Raising a lower bound a few operators at a time: 5 electrons in 4 orbitals of AsH⁻ at 1.39 Å

AsH⁻, with its nuclei 1.39 Å apart along z. We keep 5 electrons in 4 localized ROHF/def2-SVP orbitals of the doublet, and freeze the other 30. Filled in the mean field: 1 = s(As), 2 = σ(As–H). Half filled: 3 = p(As). Empty: 4 = σ*(As–H).

Let a_p and b_p remove an up and a down electron from orbital p, and E_pq = a_p†a_q + b_p†b_q. Then H = Σ h_pq E_pq + ½ Σ (pq|rs) (E_pq E_rs − δ_qr E_ps) is defined by these rounded integrals, with h_pq = h_qp and (pq|rs) = (qp|rs) = (rs|pq). Any others are set to zero. That can drop small repulsion integrals. With that and the rounding, this H is only a model of the active space. Energies are in millihartree.
h11 = −1695, h22 = −1848, h33 = −1355, h44 = −1145, h12 = −185, h14 = −114, h24 = −27
(11|11) = 449, (11|22) = 300, (11|33) = 368, (11|44) = 340, (22|22) = 592, (22|33) = 325, (22|44) = 494, (33|33) = 371, (33|44) = 329, (44|44) = 465
(12|12) = 13, (13|13) = 71, (14|14) = 46, (23|23) = 20, (24|24) = 115, (34|34) = 20
(11|12) = 2, (11|14) = −24, (11|24) = 55, (22|12) = 25, (22|14) = 71, (22|24) = −93, (33|12) = 18, (33|14) = 17, (33|24) = 37, (44|12) = 13, (44|14) = 41, (44|24) = −67
(12|14) = 19, (12|24) = 14, (13|23) = 18, (13|34) = 17, (14|24) = −15, (23|34) = 16

E₀ is the lowest energy of this finite-basis H for 5 electrons with total spin 1/2. ⟨H⟩ is linear in the moments γ_pq = ⟨E_pq⟩ and Γ(pq|rs) = ⟨E_pq E_rs⟩ − δ_qr γ_ps, the spin-free one- and two-electron reduced density matrices (RDMs). As H is real, we can take the state to be real, with γ_pq = γ_qp and Γ(pq|rs) = Γ(rs|pq) = Γ(qp|sr). Minimizing ⟨H⟩ over all values of the moments that meet a chosen set of necessary conditions is a semidefinite program, and gives a lower bound (the variational 2-RDM method, or bootstrap).

Our operators are the excitations E_pq, the triplet excitations M_pq = √6 b_p†a_q, the singlet pairs S_pq = b_q a_p + b_p a_q, the triplet pairs T_pq = √6 a_q a_p, the hole pairs S† and T†, and c_p = √2 a_p and c†. The square roots only clear fractions. Averaging a state over all directions of its spin leaves γ and Γ unchanged, so we always do so, for trial states too. Then γ and Γ determine the averages of our operators' products. Normal ordering gives
⟨E_pq†E_rs⟩ = δ_pr γ_qs + Γ(qp|rs)
⟨M_pq†M_rs⟩ = 3δ_pr γ_qs − Γ(qp|rs) − 2Γ(qs|rp)
⟨S_pq†S_rs⟩ = Γ(pr|qs) + Γ(ps|qr)
⟨T_pq†T_rs⟩ = Γ(pr|qs) − Γ(ps|qr)
For holes, add 2δ_pq w_rs + 2δ_rs w_pq − δ_ps w_rq − δ_rq w_ps to each Γ(pq|rs), where w = δ − γ.

The N-representability conditions that we impose are:
- Sum rules, two for the number of electrons and one for the total spin: R = Σ γ_pp − 5, R_pq = Σ_r Γ(pq|rr) − 4γ_pq and V = Σ Γ(pq|qp) + 4 are zero.
- Box bounds: 0 ≤ γ_pp ≤ 2, 0 ≤ Γ(pp|qq) ≤ 4, and any other γ is within ±1 and Γ within ±2.
- ⟨A†A⟩ ≥ 0 for each single operator A above.
- The square O†O has ⟨O†O⟩ ≥ 0 for every real combination O of the operators in a chosen basis, so that their moment matrix ⟨A†B⟩ is positive semidefinite. It has a block for each type of operator, and the constant 1 counts as type E. Complete blocks give the P (S, T), Q (S†, T†) and G (E, M) conditions.

This H is small enough to diagonalize, so we do that first. To make a trial state, we take the main kets of the exact lowest state, and optimize and round their amplitudes. This trial state, which we don't normalize, gives an upper bound. In its kets, pq creates the singlet pair a_p†b_q† + a_q†b_p†, pp creates a_p†b_p†, and a lone p creates a_p†.
ψ = 200|11 22 3⟩ − 17|11 44 3⟩ − 6|22 44 3⟩ − 5|12 44 3⟩ − 4|11 23 4⟩ − 3|13 22 4⟩
Its energy is U ≈ −4943.973, and its correlation energy, counted from its first ket, is 13.0. The orbitals hold 2.00, 1.98, 1.00 and 0.02 electrons. By the gap we mean U minus the lower bound, and by a gain or loss a rise or fall of the lower bound. We also solve with complete blocks beforehand, and use that bound and E₀ to judge our progress and decide when to stop.

We start with the operators that act on a single orbital:
Complete blocks: c, c†
Block E: 1, E11, E22, E33, E44
Block M: M11, M22, M33, M44
Block S: S11, S22, S33, S44
Block S†: S11†, S22†, S33†, S44†
The bound is then −7331.

At each step we look for single operators or small groups that would rule out the current minimizer, and shortlist them, mainly by cheap estimates that use ψ. We try each candidate by solving again, and keep the one that raises the bound most per operator. Those that we show or work through are picked afterwards: the winner, and a sample that favours large gains and violations. Choices are made before rounding, and ties or very near ties are broken arbitrarily. Gains, losses and computed bounds follow from the rounded gaps, so a very small gain or loss shows as zero. Moments, matrix entries, weights and other diagnostics are each rounded from unrounded values, so they can disagree in the last digits, or show as zero when small. Numbers are computed in floating point unless they are called proved. Proved bounds are rounded outwards, and the windows between them come from the printed numbers, as do percentages. By the minimizer we mean the optimal moments, taken near their analytic centre if they aren't unique.

The dual solution is a certificate: it writes ⟨H⟩ as the bound plus nonnegative terms, such as weighted squares. A term's slack is its value in ψ, so the slacks add up to the gap and show where the bound, or ψ, falls short. In a tight certificate, an operator's square can therefore have a large weight only if the operator nearly annihilates ψ. A certificate's split into squares isn't unique, so squares that we quote in different places can come from different splits.

Step 1. The gap is 2387. We try 25 candidates, and show 11.
Slack in each block or other part of the certificate, leaving out any that rounds to zero: box bounds 2384, single operators 1, S 1, c† 1.
(a) The minimizer has Γ(23|43) = −2 (0.00 in ψ; coefficient 32 in ⟨H⟩, counting every term with this moment), Γ(22|44) = 0.01, Γ(24|42) = 0.00 and Γ(33|33) = 0.01. For O = S24 + S33,
⟨O†O⟩ = [Γ(22|44) + Γ(24|42)] + 2Γ(33|33) + 4Γ(23|43) = 0.01 + 0.02 − 8.00 = −7.97, against less than 0.01 in ψ.
Adding S24 would constrain Γ(22|24), Γ(24|44), Γ(12|14) and Γ(23|43), whose box-bound terms have slack 395 + 295 + 76 + 64 = 830. It gains 936.
(b) The minimizer has Γ(24|44) = 2 (0.00 in ψ; coefficient −134 in ⟨H⟩), γ44 = 0.02 and Γ(44|44) = 0.02. For O = E24 − E44,
⟨O†O⟩ = [γ44 + Γ(24|42)] + [γ44 + Γ(44|44)] − 2Γ(24|44) = 0.02 + 0.04 − 4.00 = −3.94, against 0.06 in ψ.
Adding E24 would constrain Γ(22|24), Γ(24|44), Γ(11|24) and Γ(24|33), whose box-bound terms have slack 395 + 295 + 197 + 122 = 1009. It gains 1000.
(c) The minimizer has Γ(12|41) = −2 (−0.02 in ψ; coefficient 38 in ⟨H⟩), Γ(11|24) = −2 (0.04 in ψ; coefficient 110 in ⟨H⟩), γ11 = 2.00 and Γ(11|11) = 2.00. For O = M11 − M24,
⟨O†O⟩ = [3γ11 − 3Γ(11|11)] + [3γ44 − 2Γ(22|44) − Γ(24|42)] + 2[Γ(11|24) + 2Γ(12|41)] = 0.00 + 0.04 − 12.00 = −11.96, against 0.1 in ψ.
Adding M24 would constrain Γ(22|24), Γ(24|44), Γ(11|24), Γ(24|33) and 2 more, whose box-bound terms have slack 395 + 295 + 197 + 122 + 138 = 1147. It gains 1074.
Gains from other candidates: E14 → 473; E14, E24 and E42 → 1596; E21 → 111; E42 → 884; M21 → 190; S12 → 176; S14† → 383; S24† → 986.
We keep M24, which moves an electron from σ*(As–H) to σ(As–H) and flips its spin. Since M24 puts an electron into the nearly full σ(As–H), it nearly annihilates ψ, and its square averages to only 0.048 there. The new certificate has M24 in the square of M24 + 0.83 M22 + 0.67 M44 − 0.18 M11 + …, with weight 53, and its cross terms with M24 supply all of the coefficient 38 of Γ(12|41) in ⟨H⟩.

Step 2. The gap is 1313. We try 24 candidates.
The off-diagonal moments that lower the minimizer's energy most, relative to ψ, are Γ(14|22) = −2 (0.03 in ψ; coefficient 142 in ⟨H⟩), Γ(11|24) = −2 (0.04 in ψ; coefficient 110 in ⟨H⟩), Γ(14|44) = −2 (0.00 in ψ; coefficient 82 in ⟨H⟩) and Γ(12|22) = −2 (0.00 in ψ; coefficient 50 in ⟨H⟩).
As a check, we then solve for each operator not yet in block E, with these gains: E12 → 112; E13 → 0; E14 → 472; E21 → 110; E23 → 0; E24 → 66; E31 → 0; E32 → 0; E34 → 0; E41 → 407; E42 → 61; E43 → 0.
And for each not yet in block M: M12 → 247; M13 → 0; M14 → 402; M21 → 387; M23 → 0; M31 → 0; M32 → 0; M34 → 0; M41 → 365; M42 → 5; M43 → 0.
And for each not yet in block S: S12 → 176; S13 → 0; S14 → 357; S23 → 0; S24 → 139; S34 → 0.
And for each not yet in block S†: S12† → 220; S13† → 0; S14† → 384; S23† → 0; S24† → 141; S34† → 0.
The best of these is also the best of our candidates. We keep E14, which moves an electron from σ*(As–H) to s(As). Since E14 puts an electron into the nearly full s(As), it nearly annihilates ψ, and its square averages to only 0.0032 there. The new certificate has E14 in the square of E14 + 0.62 E22 − 0.47 E11 + 0.28 E44 + …, with weight 87, and its cross terms with E14 supply 108 of the coefficient 142 of Γ(14|22) in ⟨H⟩.

Step 3. The gap is 841. We try 23 candidates, and show 12.
Terms with most slack, taking at most one from each block: 38(2 + Γ(12|14)) has 76; 36(2 + Γ(13|23)) has 72; 36(2 + Γ(13|32)) has 72.
(a) The minimizer has Γ(12|22) = −2 (0.00 in ψ; coefficient 50 in ⟨H⟩), γ11 = 1.98, γ12 = 0.03, γ22 = 1.95, Γ(11|22) = 3.88, Γ(12|21) = −1.92 and Γ(22|22) = 1.94. For O = M21 − M22,
⟨O†O⟩ = [3γ11 − 2Γ(11|22) − Γ(12|21)] + [3γ22 − 3Γ(22|22)] − 2[3γ12 − 3Γ(12|22)] = 0.10 + 0.03 − 12.18 = −12.05, against less than 0.1 in ψ.
Adding M21 would constrain Γ(13|32), Γ(11|12), Γ(14|42), Γ(12|24) and 2 more, whose box-bound terms have slack 72 + 64 + 60 + 56 + 48 = 300. It gains 241.
(b) The minimizer has Γ(12|14) = −2 (0.00 in ψ; coefficient 38 in ⟨H⟩), γ44 = 0.05 and Γ(14|41) = −0.02. For O = E14 + E21,
⟨O†O⟩ = [γ44 + Γ(14|41)] + [γ11 + Γ(12|21)] + 2Γ(12|14) = 0.03 + 0.06 − 4.00 = −3.91, against 0.02 in ψ.
Adding E21 would constrain Γ(12|14), Γ(11|12), Γ(12|22) and Γ(12|44), whose box-bound terms have slack 76 + 64 + 28 + 20 = 188. It gains 185.
(c) The minimizer has Γ(14|42) = 2 (−0.01 in ψ; coefficient −30 in ⟨H⟩), Γ(12|44) = 2 (0.01 in ψ; coefficient 26 in ⟨H⟩) and Γ(44|44) = 0.04. For O = M12 + M44,
⟨O†O⟩ = [3γ22 − 2Γ(11|22) − Γ(12|21)] + [3γ44 − 3Γ(44|44)] − 2[Γ(12|44) + 2Γ(14|42)] = 0.01 + 0.03 − 12.00 = −11.96, against less than 0.1 in ψ.
Adding M12 would constrain Γ(13|32), Γ(11|12), Γ(14|42), Γ(12|42) and 2 more, whose box-bound terms have slack 72 + 64 + 60 + 56 + 48 = 300. It gains 245.
Gains from other candidates: E23, E31 and E34 → 192; E24 → 126; M14 → 150; S12 → 176; S14 → 119; S24 → 137; S12† → 217; T13, T23 and T34 → 89; T12†, T14† and T24† → 125.
We keep M12, which moves an electron from σ(As–H) to s(As) and flips its spin.

Step 4. The gap is 596. We try 22 candidates, and show 10.
(a) The minimizer has Γ(12|44) = −1.81 (0.01 in ψ; coefficient 26 in ⟨H⟩), γ22 = 1.93, γ44 = 0.07, Γ(12|21) = −1.86 and Γ(44|44) = 0.06. For O = E12 + E44,
⟨O†O⟩ = [γ22 + Γ(12|21)] + [γ44 + Γ(44|44)] + 2Γ(12|44) = 0.07 + 0.13 − 3.62 = −3.42, against 0.06 in ψ.
Adding E12 would constrain Γ(12|33), whose box-bound term has slack 46. It gains 103.
(b) The minimizer has Γ(12|24) = −2 (−0.02 in ψ; coefficient 28 in ⟨H⟩), Γ(11|44) = 0.12, Γ(14|22) = −0.28, Γ(14|41) = −0.03 and Γ(22|22) = 1.89. For O = M14 − M22,
⟨O†O⟩ = [3γ44 − 2Γ(11|44) − Γ(14|41)] + [3γ22 − 3Γ(22|22)] + 2[2Γ(12|24) + Γ(14|22)] = 0.00 + 0.12 − 8.56 = −8.44, against 0.01 in ψ.
Adding M14 would constrain Γ(13|34), Γ(12|24) and Γ(11|24), whose box-bound terms have slack 67 + 56 + 13 = 136. It gains 220.
(c) The minimizer has Γ(12|14) = −2 (0.00 in ψ; coefficient 38 in ⟨H⟩) and Γ(14|24) = 2 (0.05 in ψ; coefficient −30 in ⟨H⟩). For A = M12, B = M24 and C = M41,
⟨A†A⟩ = 3γ22 − 2Γ(11|22) − Γ(12|21) = 0.18
⟨A†B⟩ = −3Γ(12|42) = 0.12, ⟨B†B⟩ = 3γ44 − 2Γ(22|44) − Γ(24|42) = 0.17
⟨A†C⟩ = −3Γ(12|14) = 6, ⟨B†C⟩ = −3Γ(14|24) = −6, ⟨C†C⟩ = 3γ11 − 2Γ(11|44) − Γ(14|41) = 5.61
So O = A − B − C has ⟨O†O⟩ = −18, against 5.7 in ψ.
Adding M41 would constrain Γ(12|14), Γ(13|34), Γ(14|24) and Γ(12|24), whose box-bound terms have slack 76 + 67 + 59 + 56 = 258. It gains 184.
Gains from other candidates: E21 → 117; E24 → 108; M21 → 66; M42 → 36; S24 → 136; S12† → 128; S24† → 141.
We keep M14, which moves an electron from σ*(As–H) to s(As) and flips its spin.

Step 5. The gap is 376. We try 23 candidates, and show 11.
Slack by part: box bounds 339, single operators 2, M 22, S 7, S† 5, c† 1.
Terms with most slack: 38(2 + Γ(12|14)) has 76; 36(2 + Γ(13|23)) has 72; 34(2 + Γ(13|43)) has 68.
(a) The minimizer has Γ(12|14) = −2 (0.00 in ψ; coefficient 38 in ⟨H⟩), γ11 = 1.90, γ22 = 1.86, Γ(11|22) = 3.59, Γ(11|44) = 0.12, Γ(12|21) = −1.83 and Γ(14|41) = −0.08. For O = M12 − 0.7 M41,
⟨O†O⟩ = [3γ22 − 2Γ(11|22) − Γ(12|21)] + 0.49[3γ11 − 2Γ(11|44) − Γ(14|41)] + 4.2Γ(12|14) = 0.23 + 2.71 − 8.40 = −5.46, against 2.9 in ψ.
Adding M41 would constrain Γ(12|14) and Γ(14|24), whose box-bound terms have slack 76 + 59 = 135. It gains 130.
(b) The minimizer has Γ(23|43) = −2 (0.00 in ψ; coefficient 32 in ⟨H⟩), γ33 = 1.10, γ44 = 0.14, Γ(22|44) = 0.10, Γ(24|42) = −0.10 and Γ(33|33) = 0.21. For O = S24† + S33†,
⟨O†O⟩ = [2 − γ22 − γ44 + Γ(22|44) + Γ(24|42)] + [4 − 4γ33 + 2Γ(33|33)] + 4Γ(23|43) = 0.00 + 0.02 − 8.00 = −7.98, against less than 0.01 in ψ.
Adding S24† would constrain Γ(12|14) and Γ(23|43), whose box-bound terms have slack 76 + 64 = 140. It gains 144.
(c) For O = S24 + 0.9 S33,
⟨O†O⟩ = [Γ(22|44) + Γ(24|42)] + 1.62Γ(33|33) + 3.6Γ(23|43) = 0.00 + 0.34 − 7.20 = −6.86, against less than 0.01 in ψ.
Adding S24 would constrain Γ(12|14) and Γ(23|43), whose box-bound terms have slack 76 + 64 = 140. It gains 136.
Gains from other candidates: E13 and E34 → 64; E21 → 91; E42 → 57; M21 → 93; M23 and M34 → 64; S12 → 114; S12† → 138; S14† → 73.
We keep S24†, which puts a singlet pair into σ(As–H) and σ*(As–H).

Step 6. The gap is 231.7. We try 22 candidates, and show 11.
(a) The minimizer has Γ(13|23) = −2 (0.00 in ψ; coefficient 36 in ⟨H⟩), γ11 = 1.92, γ22 = 1.93, γ33 = 1.05, Γ(11|22) = 3.75, Γ(12|21) = −1.90 and Γ(33|33) = 0.11. For O = S12† + S33†,
⟨O†O⟩ = [2 − γ11 − γ22 + Γ(11|22) + Γ(12|21)] + [4 − 4γ33 + 2Γ(33|33)] + 4Γ(13|23) = 0.00 + 0.02 − 8.00 = −7.98, against less than 0.01 in ψ.
Adding S12† would constrain Γ(13|23) and Γ(14|24), whose box-bound terms have slack 72 + 59 = 131. It gains 137.4.
(b) The minimizer has Γ(13|43) = −2 (0.00 in ψ; coefficient 34 in ⟨H⟩) and Γ(13|23) = −2 (0.00 in ψ; coefficient 36 in ⟨H⟩). For A = E13, B = E34 and C = E32,
⟨A†A⟩ = γ33 + Γ(13|31) = 0.04
⟨A†B⟩ = Γ(13|43) = −2, ⟨B†B⟩ = γ44 + Γ(34|43) = 0.08
⟨A†C⟩ = Γ(13|23) = −2, ⟨B†C⟩ = γ24 + Γ(23|34) = −0.39, ⟨C†C⟩ = γ22 + Γ(23|32) = 0.95
So O = A + 0.8B + 0.6C has ⟨O†O⟩ = −5.5, against 0.34 in ψ.
Adding E13, E32 and E34 would constrain Γ(13|23) and Γ(13|43), whose box-bound terms have slack 72 + 68 = 140. They gain 135.8, though none of them helps alone.
Gains from other candidates: E23, E31 and E43 → 119.6; E42 → 55.3; M13 and M34 → 67.8; M21 → 16.3; M23, M31 and M43 → 104.9; M41 → 60.7; M42 → 68.6; S12 → 116.1; S14 → 66.8.
We keep S12†, which puts a singlet pair into s(As) and σ(As–H). The operator S12† + 0.3 S22† puts an electron into the combination of orbitals φ1 + 0.3φ2 (where φ_p is orbital p), which already holds 2.00 electrons. So its square averages to only 0.000001 in ψ, against 0.0025 for S12† alone. The new certificate has S12† in the square of S12† + 0.48 S22† − 0.1 S11† + 0.06 S33† + …, with weight 162, and its cross terms with S12† supply all of the coefficient 36 of Γ(13|23) in ⟨H⟩.

Step 7. The gap is 94.3. We try 22 candidates, and show 8.
(a) The minimizer has Γ(13|43) = −2 (0.00 in ψ; coefficient 34 in ⟨H⟩), γ11 = 1.94, γ33 = 1.06, Γ(13|31) = −1.02 and Γ(34|43) = −0.06. For O = E31 + E43,
⟨O†O⟩ = [γ11 + Γ(13|31)] + [γ33 + Γ(34|43)] + 2Γ(13|43) = 0.92 + 1.00 − 4.00 = −2.08, against 2.0 in ψ.
Adding E31 and E43 would constrain Γ(13|43), whose box-bound term has slack 68. They gain 35.2, though neither helps alone.
(b) The minimizer has γ44 = 0.07, Γ(11|44) = 0.06, Γ(14|41) = −0.03 and Γ(33|33) = 0.12. For O = S14† + S33†,
⟨O†O⟩ = [2 − γ11 − γ44 + Γ(11|44) + Γ(14|41)] + [4 − 4γ33 + 2Γ(33|33)] + 4Γ(13|43) = 0.02 + 0.00 − 8.00 = −7.98, against less than 0.01 in ψ.
Adding S14† would constrain Γ(13|43), whose box-bound term has slack 68. It gains 83.2.
Gains from other candidates: E12 → 9.8; E13 and E34 → 67.0; E21 → 7.9; M13 and M34 → 67.0; M42 → 12.2; S14 → 66.5.
We keep S14†, which puts a singlet pair into s(As) and σ*(As–H).

If a square averages to −v at the minimizer, forcing it up to zero should raise the bound by about kv²/2, where k is its stiffness. A new operator often gains more than that, since it allows other squares too. One extra solve gives the stiffness of every square: 1/k = gᵀ(∇²Φ)⁻¹g, where g is the gradient of that average with respect to the independent moments, and Φ = −μ Σ log det is the interior-point solver's barrier, summed over the blocks and scalar inequalities, at the central path's point with μ = gap/200. These estimates can be a poor guide, so we leave them out at steps where box bounds account for much of the gap, and out of a step's table, or its set of worked examples, if that has an estimate far above the gap.

Step 8. The gap is 11.13. We try 22 candidates, and show 8.
Slack by part: single operators 0.7, E 0.3, M 7.5, S 1.5, S† 1.1.
Terms with most slack: the square of M12 + 0.94 M44 + 0.82 M24 + 0.81 M14 + … with weight 39 has 6.4; the square of S44 + 0.11 S22 + 0.05 S11 + 0.03 S33 with weight 158 has 1.5.
(a) The minimizer has Γ(13|32) = −0.19 (0.00 in ψ; coefficient 36 in ⟨H⟩) and γ33 = 1.029 (1.000 in ψ). For A = T13† and B = T23†,
⟨A†A⟩ = 6 − 3γ11 − 3γ33 + Γ(11|33) − Γ(13|31) = 0.01
⟨A†B⟩ = −3γ12 + Γ(12|33) − Γ(13|32) = 0.19, ⟨B†B⟩ = 6 − 3γ22 − 3γ33 + Γ(22|33) − Γ(23|32) = 0
So O = A − B has ⟨O†O⟩ = −0.37, against 0.045 in ψ.
Adding T13† and T23† would give the enlarged matrix the lowest eigenvalue −0.18, whose eigenvector's square has stiffness 180, which suggests a gain of 2.9. They gain 2.94.
(b) The minimizer has Γ(13|32) = −0.188 (0.00 in ψ; coefficient 36 in ⟨H⟩), γ11 = 1.970, γ22 = 1.968, γ33 = 1.03, Γ(11|22) = 3.904, Γ(12|12) = 0.010, Γ(12|21) = −1.951, Γ(12|33) = 0.04 and Γ(33|33) = 0.06. For O = M12 + 0.9 M21 − 0.2 M33,
⟨O†O⟩ = [3γ22 − 2Γ(11|22) − Γ(12|21)] + 0.81[3γ11 − 2Γ(11|22) − Γ(12|21)] + 0.04[3γ33 − 3Γ(33|33)] − 5.4Γ(12|12) + 0.76[Γ(12|33) + 2Γ(13|32)] = 0.047 + 0.043 + 0.116 − 0.054 − 0.255 = −0.103, against 0.14 in ψ.
Adding M21 would give eigenvalue −0.080 and stiffness 380, so we expect 1.2. It gains 2.57.
Gains from other candidates: E13 and E23 → 2.50; E42 → 0.17; M42 → 1.90; S13† and S23† → 2.24; S13†, S23† and S34† → 4.27; S13† and S34† → 0.75.
We keep M21, which moves an electron from s(As) to σ(As–H) and flips its spin. The new certificate has M21 in the square of M12 + 0.88 M44 + 0.69 M21 − 0.12 M33 + …, with weight 39, and its cross terms with M21 supply 13 of the coefficient 36 of Γ(13|32) in ⟨H⟩.

Step 9. The gap is 8.56. We try 22 candidates, and show 10.
(a) The minimizer has Γ(13|32) = −0.10 (0.00 in ψ; coefficient 36 in ⟨H⟩) and γ33 = 1.031 (1.000 in ψ). For A = S23†, B = S13† and C = S34†,
⟨A†A⟩ = 2 − γ22 − γ33 + Γ(22|33) + Γ(23|32) = 0
⟨A†B⟩ = −γ12 + Γ(12|33) + Γ(13|32) = −0.08, ⟨B†B⟩ = 2 − γ11 − γ33 + Γ(11|33) + Γ(13|31) = 0
⟨A†C⟩ = −γ24 + Γ(23|34) + Γ(24|33) = −0.17, ⟨B†C⟩ = −γ14 + Γ(13|34) + Γ(14|33) = −0.08, ⟨C†C⟩ = 2 − γ33 − γ44 + Γ(33|44) + Γ(34|43) = 0.97
So O = A + 0.9B + 0.2C has ⟨O†O⟩ = −0.20, against 0.021 in ψ.
Adding S13†, S23† and S34† would give eigenvalue −0.11 and stiffness 500, so we expect 3.0. They gain 2.55, though none of them helps alone.
(b) The minimizer has Γ(24|44) = 0.007 (−0.001 in ψ; coefficient −134 in ⟨H⟩), γ24 = 0.08 (0.02 in ψ; coefficient −54 in ⟨H⟩), Γ(24|24) = −0.22 (−0.17 in ψ; coefficient 115 in ⟨H⟩), γ22 = 1.96, γ44 = 0.031, Γ(22|44) = 0.007, Γ(24|42) = −0.006 and Γ(44|44) = 0.027. For O = M44 + 0.9 M24 − 0.1 M42,
⟨O†O⟩ = [3γ44 − 3Γ(44|44)] + 0.81[3γ44 − 2Γ(22|44) − Γ(24|42)] + 0.01[3γ22 − 2Γ(22|44) − Γ(24|42)] − 5.4Γ(24|44) − 0.2[3γ24 − 3Γ(24|44)] + 0.54Γ(24|24) = 0.012 + 0.069 + 0.059 − 0.038 − 0.044 − 0.119 = −0.061, against 0.0062 in ψ.
Adding M42 would give eigenvalue −0.065 and stiffness 820, so we expect 1.7. It gains 2.53.
(c) The minimizer has Γ(13|32) = −0.10 (0.00 in ψ; coefficient 36 in ⟨H⟩) and γ33 = 1.031 (1.000 in ψ). For A = T13† and B = T23†,
⟨A†A⟩ = 6 − 3γ11 − 3γ33 + Γ(11|33) − Γ(13|31) = 0
⟨A†B⟩ = −3γ12 + Γ(12|33) − Γ(13|32) = 0.09, ⟨B†B⟩ = 6 − 3γ22 − 3γ33 + Γ(22|33) − Γ(23|32) = 0.01
So O = A − B has ⟨O†O⟩ = −0.17, against 0.045 in ψ.
Adding T13† and T23† would give eigenvalue −0.091 and stiffness 310, so we expect 1.3. They gain 1.50.
Gains from other candidates: E13, E23 and E43 → 2.34; E21 → 0.05; S12 → 1.64; S12 and S24 → 2.19; S14 → 0.67; S24 → 1.08; S13† and S34† → 0.22.
We keep M42, which moves an electron from σ(As–H) to σ*(As–H) and flips its spin. To see why M24 and M42 go together, note that M24|11 44 3⟩ = −M42|11 22 3⟩. These kets have amplitudes −17 and 200 in ψ, so they cancel in M24 − 0.085 M42. Its square averages to 0.0049 in ψ, against 0.048 for M24 alone. The new certificate has M42 in the square of M24 + 0.48 M44 + 0.21 M22 − 0.09 M42 + …, with weight 76, and its cross terms with M42 supply 43 of the coefficient 115 of Γ(24|24) in ⟨H⟩.

Step 10. The gap is 6.03. We try 15 candidates, and show 9.
Slack by part: single operators 0.7, M 4.2, S 0.5, S† 0.6.
Terms with most slack: the square of M14 + 0.85 M12 + 0.84 M24 + 0.66 M44 + … with weight 38 has 3.6.
(a) The minimizer has Γ(14|24) = 0.097 (0.05 in ψ; coefficient −30 in ⟨H⟩), Γ(24|24) = −0.184 (−0.168 in ψ; coefficient 115 in ⟨H⟩), Γ(11|22) = 3.92, Γ(12|21) = −1.96, Γ(12|22) = 0.00, Γ(22|22) = 1.96 and Γ(44|44) = 0.0221. For O = S44 − 0.1 S12 + 0.1 S22,
⟨O†O⟩ = 2Γ(44|44) + 0.01[Γ(11|22) + Γ(12|21)] + 0.02Γ(22|22) − 0.4Γ(14|24) + 0.4Γ(24|24) − 0.04Γ(12|22) = 0.0442 + 0.0196 + 0.0392 − 0.0388 − 0.0736 + 0.0000 = −0.0094, against 0.0095 in ψ.
Adding S12 would give eigenvalue −0.019 and stiffness 4600, so we expect 0.83. It gains 1.05.
(b) The minimizer has Γ(14|24) = 0.10 (0.05 in ψ; coefficient −30 in ⟨H⟩) and Γ(14|14) = −0.10 (−0.06 in ψ; coefficient 46 in ⟨H⟩). For A = M24, B = M14, C = M41 and D = M42,
⟨A†A⟩ = 3γ44 − 2Γ(22|44) − Γ(24|42) = 0.063
⟨A†B⟩ = −2Γ(12|44) − Γ(14|42) = −0.013, ⟨B†B⟩ = 3γ44 − 2Γ(11|44) − Γ(14|41) = 0.036
⟨A†C⟩ = −3Γ(14|24) = −0.29, ⟨B†C⟩ = −3Γ(14|14) = 0.29, ⟨C†C⟩ = 3γ11 − 2Γ(11|44) − Γ(14|41) = 5.91
⟨A†D⟩ = −3Γ(24|24) = 0.55, ⟨B†D⟩ = −3Γ(14|24) = −0.29, ⟨C†D⟩ = 3γ12 − 2Γ(12|44) − Γ(14|42) = 0.02, ⟨D†D⟩ = 3γ22 − 2Γ(22|44) − Γ(24|42) = 5.90
So O = A − 0.8B + 0.1C − 0.1D has ⟨O†O⟩ = −0.036, against 0.016 in ψ.
Adding M41 would give eigenvalue −0.027 and stiffness 2500, so we expect 0.91. It gains 1.20.
Gains from other candidates: E12 → 0.09; E13 and E23 → 1.56; E13, E23 and E43 → 2.28; E32 and E34 → 0.02; S13† and S23† → 1.64; T13† and T23† → 1.65; T13† and T34† → 0.12.
We keep M41, which moves an electron from s(As) to σ*(As–H) and flips its spin. The new certificate has M41 in the square of M24 − 0.39 M14 + 0.31 M44 + 0.05 M41 + …, with weight 77, and its cross terms with M41 supply −24 of the coefficient −30 of Γ(14|24) in ⟨H⟩.

Step 11. The gap is 4.83. We try 22 candidates, and show 6.
(a) The minimizer has Γ(13|32) = −0.08 (0.00 in ψ; coefficient 36 in ⟨H⟩). For A = S13† and B = S23†,
⟨A†A⟩ = 2 − γ11 − γ33 + Γ(11|33) + Γ(13|31) = 0
⟨A†B⟩ = −γ12 + Γ(12|33) + Γ(13|32) = −0.08, ⟨B†B⟩ = 2 − γ22 − γ33 + Γ(22|33) + Γ(23|32) = 0.01
So O = A + B has ⟨O†O⟩ = −0.15, against 0.008 in ψ.
Adding S13† and S23† would give eigenvalue −0.075 and stiffness 580, so we expect 1.6. They gain 1.75, though neither helps alone.
(b) The minimizer has Γ(13|32) = −0.08 (0.00 in ψ; coefficient 36 in ⟨H⟩) and γ33 = 1.020 (1.000 in ψ). For A = T13† and B = T23†,
⟨A†A⟩ = 6 − 3γ11 − 3γ33 + Γ(11|33) − Γ(13|31) = 0
⟨A†B⟩ = −3γ12 + Γ(12|33) − Γ(13|32) = 0.07, ⟨B†B⟩ = 6 − 3γ22 − 3γ33 + Γ(22|33) − Γ(23|32) = 0
So O = A − B has ⟨O†O⟩ = −0.14, against 0.045 in ψ.
Adding T13† and T23† would give eigenvalue −0.074 and stiffness 480, so we expect 1.3. They gain 1.48.
(c) The minimizer has Γ(13|32) = −0.08 (0.00 in ψ; coefficient 36 in ⟨H⟩). For A = S13†, B = S23† and C = S34†,
⟨A†A⟩ = 2 − γ11 − γ33 + Γ(11|33) + Γ(13|31) = 0
⟨A†B⟩ = −γ12 + Γ(12|33) + Γ(13|32) = −0.08, ⟨B†B⟩ = 2 − γ22 − γ33 + Γ(22|33) + Γ(23|32) = 0.01
⟨A†C⟩ = −γ14 + Γ(13|34) + Γ(14|33) = −0.11, ⟨B†C⟩ = −γ24 + Γ(23|34) + Γ(24|33) = −0.06, ⟨C†C⟩ = 2 − γ33 − γ44 + Γ(33|44) + Γ(34|43) = 0.98
So O = A + 0.9B + 0.2C has ⟨O†O⟩ = −0.16, against 0.020 in ψ.
Adding S13†, S23† and S34† would give eigenvalue −0.089 and stiffness 630, so we expect 2.5. They gain 3.00, though none of them helps alone.
Gains from other candidates: E13, E23 and E43 → 2.11; M31, M32 and M34 → 0.02; S12 → 0.38.
We keep S13†, S23† and S34†. Note that S13†|13 22 4⟩ = 2 S34†|11 22 3⟩. These kets have amplitudes −3 and 200 in ψ, so they cancel in S13† + 0.03 S34†. Its square averages to 0.0015 in ψ, against 0.0024 for S13† alone. The new certificate has S34† in the square of S13† + 0.16 S23† + 0.06 S34†, with weight 147, and its cross terms with S34† supply 18 of the coefficient 34 of Γ(13|34) in ⟨H⟩.

Step 12. The gap is 1.831. We try 13 candidates, and show 8.
Terms with most slack: the square of M24 + 0.49 M14 + 0.19 M22 − 0.17 M21 + … with weight 139 has 0.40; the square of T13† with weight 84 has 0.38; the square of S13† + 0.16 S23† + 0.06 S34† with weight 147 has 0.22.
add | lowest eigenvector of the enlarged matrix | eigenvalue −v | eigenvector's square in ψ | k | kv²/2 | gain
E12 | 0.7 E12 − 0.5 E33 + 0.4 E22 + 0.2 E14 + … | −0.0029 | 0.0020 | 11000 | 0.046 | 0.033
E24, E41, E42 | 0.7 E14 − 0.6 E24 − 0.2 E33 + 0.1 E22 + … | −0.0078 | 0.00053 | 7300 | 0.22 | 0.220
E24, E42 | 0.6 E14 − 0.6 E24 − 0.3 E33 + 0.2 E44 + … | −0.0036 | 0.0027 | 8000 | 0.052 | 0.052
M13, M23 | 0.8 M13 + 0.6 M23 | −0.0023 | 0.0036 | 2900 | 0.008 | 0.007
M13, M23, M43 | 0.8 M13 + 0.6 M23 − 0.021 M43 | −0.0036 | 0.0049 | 2600 | 0.017 | 0.016
S12 | S44 + 0.09 S22 + 0.09 S33 − 0.06 S12 + … | −0.0068 | 0.00075 | 18000 | 0.42 | 0.266
T13†, T34† | T13† + 0.013 T34† | −0.00047 | 0.0050 | 160000 | 0.018 | 0.028
T14†, T24† | 0.7 T24† + 0.7 T14† | −0.0069 | 0.0018 | 3600 | 0.086 | 0.079
We keep S12, which takes a singlet pair from s(As) and σ(As–H). The new certificate has S12 in the square of S44 + 0.09 S22 + 0.07 S33 − 0.05 S12 + …, with weight 56, and its cross terms with S12 supply −11 of the coefficient −30 of Γ(14|24) in ⟨H⟩.

Step 13. The gap is 1.565. We try 17 candidates, and show 7.
add | eigenvector | −v | in ψ | k | kv²/2 | gain
E12 | 0.6 E12 − 0.6 E33 + 0.4 E22 + 0.2 E44 + … | −0.0025 | 0.0018 | 12000 | 0.038 | 0.032
E31, E32, E34 | E34 + 0.06 E32 + 0.05 E31 | −0.0064 | 0.012 | 3800 | 0.078 | 0.051
E31, E34 | E34 + 0.05 E31 | −0.0023 | 0.011 | 3900 | 0.010 | 0.016
M13, M23, M43 | 0.8 M13 + 0.6 M23 − 0.023 M43 | −0.0013 | 0.0046 | 3300 | 0.003 | 0.002
S14, S24 | 0.9 S44 − 0.4 S24 + 0.2 S14 + 0.08 S22 + … | −0.00050 | 0.00062 | 56000 | 0.007 | 0.016
T13†, T23† | 0.9 T13† + 0.4 T23† | −0.0027 | 0.0012 | 8200 | 0.030 | 0.063
T14†, T24† | 0.8 T24† + 0.6 T14† | −0.0057 | 0.0018 | 3700 | 0.060 | 0.060
We keep E12, which moves an electron from σ(As–H) to s(As).

Step 14. The gap is 1.533. We try 14 candidates, and show 8.
Slack by part: single operators 0.36, E 0.06, M 0.73, S 0.03, S† 0.35.
add | eigenvector | −v | in ψ | k | kv²/2 | gain
E21 | 0.8 E12 + 0.4 E22 − 0.3 E21 − 0.3 E33 + … | −0.0017 | 0.00076 | 42000 | 0.061 | 0.080
E31, E32, E34 | E34 + 0.06 E32 + 0.05 E31 | −0.0060 | 0.012 | 4600 | 0.083 | 0.044
E31, E34 | E34 + 0.05 E31 | −0.0022 | 0.011 | 4600 | 0.011 | 0.014
E32, E34 | E34 + 0.06 E32 | −0.0038 | 0.011 | 4800 | 0.035 | 0.027
S13, S23, S34 | S34 + 0.06 S23 + 0.05 S13 | −0.00048 | 0.012 | 5100 | 0.001 | 0.003
T12†, T24† | T24† − 0.2 T12† | −0.00031 | 0.0011 | 7200 | <0.001 | 0.002
T13†, T23† | 0.9 T13† + 0.4 T23† | −0.0046 | 0.0014 | 13000 | 0.14 | 0.213
T13†, T23†, T34† | 0.9 T13† + 0.5 T23† + 0.021 T34† | −0.0059 | 0.0028 | 12000 | 0.21 | 0.293
We keep T13† and T23†. The new certificate has T23† in the square of T13† + 0.32 T23†, with weight 71, and its cross terms with T23† supply −136 of the coefficient −370 of γ12 in ⟨H⟩.

With 17 operators added, the bound is −4945.293 and the gap is 1.320. We stop here, because little is left to gain in this way.

To judge what completing one block would gain, we can add up kv²/2 over the negative eigenvectors that it would have at the last minimizer:
block | lowest eigenvalue | Σ kv²/2 | gain
E | −0.0058 | 0.16 | 0.235
M | 0 | 0 | 0.000
S | −0.0016 | 0.010 | 0.020
T | 0.0082 | 0 | 0.000
T† | −0.0035 | 0.16 | 0.179
Completing every block, which gives all of P, Q and G, would leave a gap of 0.967. Adding the T1 and T2 conditions as well, ⟨O†O + OO†⟩ ≥ 0 for every cubic O, would leave 0.148.

Every eigenstate is also stationary, with ⟨[H, E_pq]⟩ = 0, which is linear in the same moments.
This is what the most violated of these conditions would have gained at step 6, where the gap was 231.7 and our choice gained 137.4:
condition | value at the minimizer | gain
⟨[H, E12]⟩ = 0 | −195 | 62.0
⟨[H, E14]⟩ = 0 | 205 | 10.3
⟨[H, E24]⟩ = 0 | 58 | 0.9
Imposing them for all p and q gains 67.8 at that step, 0.017 with the final basis, and 0.000 with complete blocks.

For a proof in whole numbers, we take the conditions that we chose, and leave out operators or split blocks wherever that loses little. We then search for whole numbers near their sum-of-squares certificate for 40⟨H⟩, by lattice reduction and simulated annealing, having found nothing good enough for 20⟨H⟩. Each Gram matrix Z below is given by its lower triangle. It is positive semidefinite, since in Gaussian elimination no pivot is negative, and a zero pivot has only zeros beside it, and so Σ Z_AB ⟨A†B⟩ ≥ 0.

1: 35532
E22: −10354 3018
E44: −9320 2713 2455
E11: −7412 2159 1947 1547
E12: −6740 1966 1764 1404 1327
E14: −3328 967 883 697 638 330
Pivots: 35532, 0.85, 0.89, 0, 36, 5.3

M24: 6120
M14: 936 3179
M44: 1247 −337 2590
M12: −1013 −474 1541 1588
M22: 344 707 −530 −345 624
M21: −565 −350 718 726 −301 383
M11: 558 194 −38 −239 −22 −79 159
M42: −516 −14 −118 77 −13 41 −45 45
M33: −272 −135 −83 22 −25 18 −26 21 16
M41: 102 −98 40 −6 −18 0 5 −11 −1 6
Pivots: 6120, 3036, 2244, 111, 163, 11, 52, 0.06, 0.16, 0.02

S44: 2601
S22: 228 20
S33: 161 14 13
S11: 114 10 7 5
S12: −114 −10 −7 −5 5
Pivots: 2601, 0.01, 2.1, 0, 0

S24†: 8209
S14†: 4843 4107
S11†: −154 −598 2471
S33†: 320 340 703 1714
S22†: −1909 −1178 1209 186 1118
S12†: 1450 674 −145 367 −453 635
S44†: −192 −135 199 39 148 −54 21
Pivots: 8209, 1250, 2262, 1421, 74, 224, 0.007

S13†: 5216
S23†: 1769 609
S34†: 408 138 32
Pivots: 5216, 9.0, 0.07

T13†: 2916
T23†: 969 345
Pivots: 2916, 23

Sum rules: −16568 R + 2740 R11 − 3956 R12 + 272 R14 + 8200 R22 + 2182 R24 + 3796 R33 + 9153 R44 + 218 V
Subtract the averages of all these from 40⟨H⟩. For example, these coefficients of 40⟨H⟩ split as follows:
γ12: −14800 = −10672 (E) − 3306 (M) − 10832 (S†) − 5814 (T†) + 15824 (sum rules)
γ14: −9120 = −5262 (E) − 1986 (M) − 784 (S†) − 1088 (sum rules)
Γ(11|24): 4400 = 870 (M) + 1348 (S†) + 2182 (sum rules)
Γ(12|21): 520 = 1327 (E) − 1883 (M) + 5 (S) + 635 (S†) + 436 (sum rules)
Γ(13|31): 2840 = 104 (M) + 5216 (S†) − 2916 (T†) + 436 (sum rules)
Γ(14|14): 1840 = 588 (M) + 456 (S) + 796 (S†)
Γ(14|22): 5680 = 1934 (E) + 574 (M) + 2900 (S†) + 272 (sum rules)
Γ(22|24): −7440 = −1986 (M) − 7636 (S†) + 2182 (sum rules)
Γ(23|32): 800 = 100 (M) + 609 (S†) − 345 (T†) + 436 (sum rules)
Γ(24|24): 4600 = 3096 (M) + 912 (S) + 592 (S†)
The remainder is −197722 − 49γ11 + 42Γ(22|44) + 13Γ(33|44), which by the box bounds is at least −197820.
So E₀ ≥ −197820/40. The computed bound was −4945.293, so this shorter proof gives up 0.207.

With the trial state, we have proved −4945.500 ≤ E₀ ≤ −4943.973, a window of 1.527, or 12% of ψ's correlation energy. Our earlier diagonalization gave E₀ ≈ −4944.112, so the lower bound is off by 1.388 and the upper by 0.139.